Proving Temple's hypothesis for ¹Σg⁺, ³Σu⁺ and ¹Σu⁺ in B₃¹³⁺ (line, R = 0.4 bohr)

Two electrons move in the continuum around fixed nuclei: B(1), B(2) and B(3) lie on a line in that order, with spacing R, where R = 0.4. In atomic units Ĥ = h₁ + h₂ + 1/r₁₂, with h = −∇²/2 − 5/r_B(1) − 5/r_B(2) − 5/r_B(3). Energies omit the nuclear repulsion, 2·25/0.4 + 25/0.8 = 156.25. The point group is D∞h, of whose rotations about the z axis only multiples of 45° are used to sort the states. In each of the sectors ¹Σg⁺ (totally symmetric), ³Σu⁺ (transforming like z) and ¹Σu⁺, the levels are E₀ ≤ E₁ ≤ …, with each multiplet counted once. How much repulsion must a bound on E₁ keep for Temple's inequality to bound E₀?

Bounds are rounded outwards (lower ones and ρ down, upper ones up). Gaps and widths come from the printed numbers, and the gaps are rounded up.

For a normalized ψ of K symmetrized correlated Gaussians, λ = ⟨Ĥ⟩ is an upper bound and r = (Ĥ − λ)ψ is the residual. If λ < ρ ≤ E₁, then (Ĥ − E₀)(Ĥ − ρ) ≥ 0, which gives Temple's E₀ ≥ λ − ‖r‖²/(ρ − λ). Even with half its kinetic energy, h is certified to stay above −52. So with T the electrons' kinetic energy and any s > 0, Ĥ + c ≥ (T + s)/2 for c = 104 + s/2. Dividing the product by Ĥ + c discounts the residual's short wavelengths, and gives the weighted bound E₀ ≥ λ − μ(ρ + c)/(ρ − λ) for a certified μ ≥ 2⟨r|(T + s)⁻¹|r⟩. Both norms are rounded up far enough to cover the rounding of λ.

The states of h below −5.4 are counted by the eigenvalues above 1 of its Birman–Schwinger kernel. Expanding that in 1950 Sturmians, with a bound on the rest, shows that eigenvalue number 31 is at most 0.966, so there are only 30: 6×σg + 4×σu + 4×πu + 2×πg + 2×δg + δu + φu. Gaussian orbitals |i⟩ approximate those, and 2×σu + 3×σg + 2×πu + πg + δg more, marked °, allow for correlation. Bounds on their residuals prove h ≥ Σ eᵢ|i⟩⟨i| − 5.4(1 − P), where P projects on all 43. These are the main ones used below, with their radius about the centre of charge, their mean inverse distance from each kind of centre (which shows where they sit) and their e:

orbital | √⟨r²⟩ | ⟨1/r_B(1)⟩ | ⟨1/r_B(2)⟩ | e
1σg | 0.319 | 2.85 | 5.03 | −38.107
1σu | 0.465 | 3.59 | 2.55 | −29.338
2σg | 0.537 | 2.97 | 3.40 | −20.795
3σg | 0.78 | 1.60 | 1.67 | −14.259
2σu | 1.0 | 1.42 | 1.31 | −11.844
4σg | 1.2 | 1.19 | 1.38 | −9.483
3σu | 1.1 | 1.24 | 1.16 | −7.864
4σu | 1.8 | 0.81 | 0.78 | −6.624
6σu° | 0.98 | 2.86 | 1.99 | −1.583
8σg° | 0.97 | 2.46 | 5.11 | 0.038

Without repulsion a configuration has its bare energy, the sum of its e. A state with an electron outside P is only known to lie above −38.107 − 5.4 = −43.507, a ceiling on every bound from these orbitals. Bazley's projection restores part of the repulsion: by Cauchy–Schwarz, 1/r₁₂ is at least the operator that is (Q r₁₂ Q)⁻¹ on a set Q of configurations and 0 elsewhere, so that replacement lowers every level. A bound is set either by an eigenvalue of the matrix inside Q or by something left outside. Q starts from the lowest two configurations. Each later step adds the lowest one outside if that holds the bound down, and otherwise the one that gains most at that step. The first few give a certificate: with their bare energies D on a diagonal and a rounded matrix M ≥ Q r₁₂ Q, completing squares in D + M⁻¹ − x leaves as many negative ones as there are eigenvalues below x. That is done with the exact M⁻¹ and shown rounded, without terms under 0.0005, and rounding M and x can leave it a little below the table's row for the same configurations. The conclusions use each table's last row, and not these short certificates. Each table also shows how far below λ the two bounds on E₀ fall with that ρ, rounded up.

¹Σg⁺ has 9·10/2 (σg⊗σg) + 6·7/2 (σu⊗σu) + 6·7/2 (πu⊗πu) + 3·4/2 (πg⊗πg) + 3·4/2 (δg⊗δg) + 1·2/2 (δu⊗δu) + 1·2/2 (φu⊗φu) = 101 configurations. With K = 256 (47 s), λ = −73.0526054, ‖r‖² = 4.00, s = 20, c = 114 and μ = 7.15×10⁻⁶.

added to Q | its bare energy | ρ set by | ρ | ρ − λ | Temple gap | weighted gap
nothing |  | 1σg 2σg | −58.91 | 14.1426054 | 0.283 | 0.0000279
(1σg)² | −38.107 − 38.107 = −76.214 | 1σg 2σg | −58.91 | 14.1426054 | 0.283 | 0.0000279
1σg 2σg | −38.107 − 20.795 = −58.902 | (1σu)² | −58.68 | 14.3726054 | 0.279 | 0.0000276
(1σu)² | −29.338 − 29.338 = −58.676 | Q's matrix | −57.29 | 15.7626054 | 0.254 | 0.0000258
(2σg)² | −20.795 − 20.795 = −41.590 | Q's matrix | −57.21 | 15.8426054 | 0.253 | 0.0000257
1σg 4σg | −38.107 − 9.483 = −47.590 | Q's matrix | −57.18 | 15.8726054 | 0.253 | 0.0000256
1σg 8σg° | −38.107 + 0.038 = −38.069 | Q's matrix | −57.16 | 15.8926054 | 0.252 | 0.0000256
all 101 |  | Q's matrix | −56.95 | 16.1026054 | 0.249 | 0.0000254

Dropping the repulsion already gives ρ > λ. For the first three, with x = −57.292:

rows of M | rows of M⁻¹, to four decimals | diagonal of D + M⁻¹ − x
0.408  −0.116  0.102 | 2.6654  0.4671  −0.3266 | −16.2566
−0.116  0.541  −0.173 | 0.4671  2.1233  0.5465 | 0.5133
0.102  −0.173  0.585 | −0.3266  0.5465  1.9280 | 0.5440

The quadratic form is about −16.257(v₁ − 0.029v₂ + 0.020v₃)² + 0.551(v₃ + 0.976v₂)² + 0.0027v₂². Outside Q nothing is below 1σg 3σg at −52.366, so E₁ ≥ −57.292, against the table's −57.29.

³Σu⁺ has 9·6 (σg⊗σu) + 6·3 (πu⊗πg) + 3·1 (δg⊗δu) = 75 configurations. With K = 256 (45 s), λ = −65.6046380, ‖r‖² = 3.95, s = 20, c = 114 and μ = 7.42×10⁻⁶.

added to Q | its bare energy | ρ set by | ρ | ρ − λ | Temple gap | weighted gap
nothing |  | 1σu 2σg | −50.14 | 15.4646380 | 0.256 | 0.0000307
1σg 1σu | −38.107 − 29.338 = −67.445 | 1σu 2σg | −50.14 | 15.4646380 | 0.256 | 0.0000307
1σu 2σg | −29.338 − 20.795 = −50.133 | 1σg 2σu | −49.96 | 15.6446380 | 0.253 | 0.0000304
1σg 2σu | −38.107 − 11.844 = −49.951 | Q's matrix | −48.94 | 16.6646380 | 0.238 | 0.0000290
1σg 4σu | −38.107 − 6.624 = −44.731 | Q's matrix | −48.91 | 16.6946380 | 0.237 | 0.0000290
1σg 6σu° | −38.107 − 1.583 = −39.690 | Q's matrix | −48.87 | 16.7346380 | 0.237 | 0.0000289
1σu 4σg | −29.338 − 9.483 = −38.821 | Q's matrix | −48.85 | 16.7546380 | 0.236 | 0.0000289
all 75 |  | Q's matrix | −48.79 | 16.8146380 | 0.235 | 0.0000288

Dropping the repulsion already gives ρ > λ. For the first three, with x = −48.935:

rows of M | rows of M⁻¹, to four decimals | diagonal of D + M⁻¹ − x
0.620  −0.173  −0.082 | 1.7333  0.3730  0.1236 | −16.7767
−0.173  0.786  0.054 | 0.3730  1.3573  −0.0433 | 0.1593
−0.082  0.054  0.987 | 0.1236  −0.0433  1.0258 | 0.0098

The quadratic form is about −16.777(v₁ − 0.022v₂ − 0.007v₃)² + 0.168(v₂ − 0.242v₃)² + 0.0009v₃². Outside Q nothing is below 1σg 3σu at −45.971, so E₁ ≥ −48.935.

¹Σu⁺ has 9·6 (σg⊗σu) + 6·3 (πu⊗πg) + 3·1 (δg⊗δu) = 75 configurations. With K = 256 (48 s), λ = −64.3892351, ‖r‖² = 4.20, s = 20, c = 114 and μ = 9.53×10⁻⁶.

added to Q | its bare energy | ρ set by | ρ | ρ − λ | Temple gap | weighted gap
nothing |  | 1σu 2σg | −50.14 | 14.2492351 | 0.295 | 0.0000428
1σg 1σu | −38.107 − 29.338 = −67.445 | 1σu 2σg | −50.14 | 14.2492351 | 0.295 | 0.0000428
1σu 2σg | −29.338 − 20.795 = −50.133 | 1σg 2σu | −49.96 | 14.4292351 | 0.292 | 0.0000423
1σg 2σu | −38.107 − 11.844 = −49.951 | Q's matrix | −48.91 | 15.4792351 | 0.272 | 0.0000401
1σg 4σu | −38.107 − 6.624 = −44.731 | Q's matrix | −48.87 | 15.5192351 | 0.271 | 0.0000400
1σg 6σu° | −38.107 − 1.583 = −39.690 | Q's matrix | −48.82 | 15.5692351 | 0.270 | 0.0000399
1σu 4σg | −29.338 − 9.483 = −38.821 | Q's matrix | −48.80 | 15.5892351 | 0.270 | 0.0000399
all 75 |  | Q's matrix | −48.71 | 15.6792351 | 0.268 | 0.0000397

Dropping the repulsion already gives ρ > λ. For the first three, with x = −48.908:

rows of M | rows of M⁻¹, to four decimals | diagonal of D + M⁻¹ − x
0.415  −0.072  −0.106 | 2.5329  0.3461  0.2476 | −16.0041
−0.072  0.474  0.074 | 0.3461  2.1821  −0.1272 | 0.9571
−0.106  0.074  0.981 | 0.2476  −0.1272  1.0557 | 0.0127

The quadratic form is about −16.004(v₁ − 0.022v₂ − 0.015v₃)² + 0.965(v₂ − 0.126v₃)² + 0.0012v₃². Outside Q nothing is below 1σg 3σu at −45.971, so E₁ ≥ −48.908.

Below, E₀ is enclosed by λ and the smallest gap. Separate Ritz calculations bound E₁ from above. The width of E₀'s enclosure is given relative to the ionization energy (the ion's ground energy, from a separate trial function, less this level's upper bound: −38.104 + 73.052 = 34.948 for ¹Σg⁺, −38.104 + 65.604 = 27.500 for ³Σu⁺, −38.104 + 64.389 = 26.285 for ¹Σu⁺).

sector | leading configurations of E₀ → E₁ (uncertified) | E₀ | width | E₁ | E₁ − E₀
¹Σg⁺ | (1σg)² (over 99%) → (1σu)² (54%) | [−73.0526308, −73.0526054] | 0.000073% | [−56.95, −56.818] | [16.102, 16.235]
³Σu⁺ | 1σg 1σu (over 99%) → 1σg 2σu (over 99%) | [−65.6046668, −65.6046380] | 0.00010% | [−48.79, −48.764] | [16.814, 16.841]
¹Σu⁺ | 1σg 1σu (over 99%) → 1σg 2σu (98%) | [−64.3892748, −64.3892351] | 0.00015% | [−48.71, −48.641] | [15.679, 15.749]

The second Ritz value of ψ's Gaussians, −56.810 in ¹Σg⁺, −48.623 in ³Σu⁺ and −48.465 in ¹Σu⁺, is above E₁ and would be a false ρ. The lowest triplet is ³Σu⁺, as the same methods give ³Σg⁺ ≥ −56.986, ³Πu ≥ −54.782, ³Πg ≥ −49.149 and at least −47.414 in every other sector.